An electron in a disc with a magnetic field, a flux line and a Robin wall: local-energy bounds

In effective atomic units, H = ½(−i∇ + A)² acts in the 2D continuum region r < 1, with ∂ψ/∂r = ½ψ at r = 1. The vector potential A_φ = 2r + (1/3)/r describes a uniform field B = 4 and a line of 1/3 flux quanta at the centre. States go as e^(imφ). The wave function is regular at r = 0. Bound E, the second level with m = 0, from both sides. Levels are counted within that sector.

Bounds, including intermediate ones, are rounded outwards (lower ones down, upper ones up). Gaps and shortfalls come from the printed numbers.

Here ½(m/r + A_φ)² = (1/18)/r² + 2/3 + 2r², so the kinetic energy has angular momentum 1/3. Since 2/3 + 2r² ≥ 2/3, and the second level without it is at least 8.973, E ≥ 9.639.

Put r = x and write the radial function as r^(1/3) f(x). On 0 < x < 1,
  Hf = [−3x f″ − 5f′ + (4x + 12x³)f]/(6x).
The boundary condition is f′(1) = (1/6)f(1). Any such f with one simple node and a bounded local energy e = Hf/f is the second eigenfunction of H − e, with eigenvalue 0, so E lies between the extremes of e. The node is put at x = 2/3. For e to stay finite, f needs f′(0) = 0 and f″(2/3) = −(5/2)f′(2/3).

The simplest choice is f = 1804 − 9703x² + 10488x³ − 3033x⁴ = (2 − 3x)(902 + 1353x − 2822x² + 1011x³). Then e = (40616 − 25602x − 232x² + 10140x³ − 16932x⁴ + 6066x⁵)/(2706 + 4059x − 8466x² + 3033x³), which is least near x = 0.58 and greatest at x = 0, so 9.32 ≤ E ≤ 15.01.

Degree 5 allows:
  f = (2 − 3x)(12 + 18x − 34x² + 7x³ + 3x⁴) = 24 − 122x² + 116x³ − 15x⁴ − 9x⁵,
  f′ = −244x + 348x² − 60x³ − 45x⁴,
  f″ = −244 + 696x − 180x² − 180x³,
  6x·Hf = 2048x − 3828x² + 640x³ + 1229x⁴ − 1524x⁵ + 1356x⁶ − 180x⁷ − 108x⁸,
  e = (1024 − 378x − 247x² + 244x³ − 396x⁴ + 84x⁵ + 36x⁶)/(72 + 108x − 204x² + 42x³ + 18x⁴).
Expand both polynomials in x^j(1 − x)^(6 − j):
j | numerator | denominator | ratio
0 | 1024 | 72 | 14.22
1 | 5766 | 540 | 10.68
2 | 13223 | 1416 | 9.34
3 | 15956 | 1746 | 9.14
4 | 10434 | 1080 | 9.66
5 | 3290 | 318 | 10.35
6 | 367 | 36 | 10.19
The denominators are positive, so f has no other zero and e is a weighted mean of the ratios. Rows 3 and 0, rounded outwards, prove 9.13 ≤ E ≤ 14.23.

Degree 7 does better:
  f = (2 − 3x)(22 + 33x − 30x² − 45x³ + 14x⁴ + 36x⁵ − 18x⁶) = 44 − 159x² + 163x⁴ + 30x⁵ − 144x⁶ + 54x⁷,
  f′ = −318x + 652x³ + 150x⁴ − 864x⁵ + 378x⁶,
  f″ = −318 + 1956x² + 600x³ − 4320x⁴ + 2268x⁵,
  6x·Hf = 2720x − 9236x³ − 2550x⁴ + 16024x⁵ − 8574x⁶ + 1380x⁷ + 576x⁸ − 1728x⁹ + 648x¹⁰,
  e = (680 + 1020x − 779x² − 1806x³ + 1297x⁴ − 198x⁵ + 48x⁶ + 216x⁷ − 108x⁸)/(66 + 99x − 90x² − 135x³ + 42x⁴ + 108x⁵ − 54x⁶).
Expand both polynomials in x^j(1 − x)^(8 − j):
j | numerator | denominator | ratio
0 | 680 | 66 | 10.303
1 | 6460 | 627 | 10.303
2 | 25401 | 2451 | 10.364
3 | 53020 | 5100 | 10.396
4 | 63882 | 6102 | 10.469
5 | 45130 | 4287 | 10.527
6 | 17951 | 1749 | 10.264
7 | 3782 | 390 | 9.697
8 | 370 | 36 | 10.278
Rows 7 and 5, rounded outwards, prove 9.697 ≤ E ≤ 10.528. Subdivision sharpens that to 10.055 ≤ E ≤ 10.414, with e least near x = 0.91.

The next level in the sector is Δ ≈ 18.9 higher. Polynomials that share a numerical solution's node, near x = 0.6696, are fitted to flatten e about its energy. Checked exactly, they give:
degree | lower | upper | gap/Δ | seconds
6 | 10.18 | 10.42 | 0.013 | 0.01
8 | 10.2934 | 10.2995 | 3.2e-4 | 0.02
10 | 10.29637 | 10.29648 | 5.8e-6 | 0.03
12 | 10.2964220 | 10.2964232 | 6.3e-8 | 0.04

At E ≈ 10.30 the eigenfunction's series begins 1 − 3.61x² + 3.94x⁴, and f/44 begins 1 − 3.61x² + 3.70x⁴ + 0.682x⁵. The printed f of degree 7 has ⟨r⟩ ≈ 0.5065, against 0.5023 for the eigenfunction (both uncertified). Its bounds are 0.019 Δ apart, while its mean energy is only 6.1e-5 Δ below E (from unrounded values). With the node held at 2/3, the fit of degree 12 gives only 10.05 ≤ E ≤ 10.41, a gap of 0.019 Δ. The comparison bound falls short of the best upper bound by 0.035 Δ (potential's minimum).

Local-energy bounds on the lowest level at five values of m:
m | lower | upper
1 | 5.687 | 5.688
0 | 1.574 | 1.575
−1 | 0.142 | 0.143
−2 | 0.661 | 0.662
−3 | 2.364 | 2.365
So E lies above the lowest levels of m = 1, 0, −1, −2 and −3.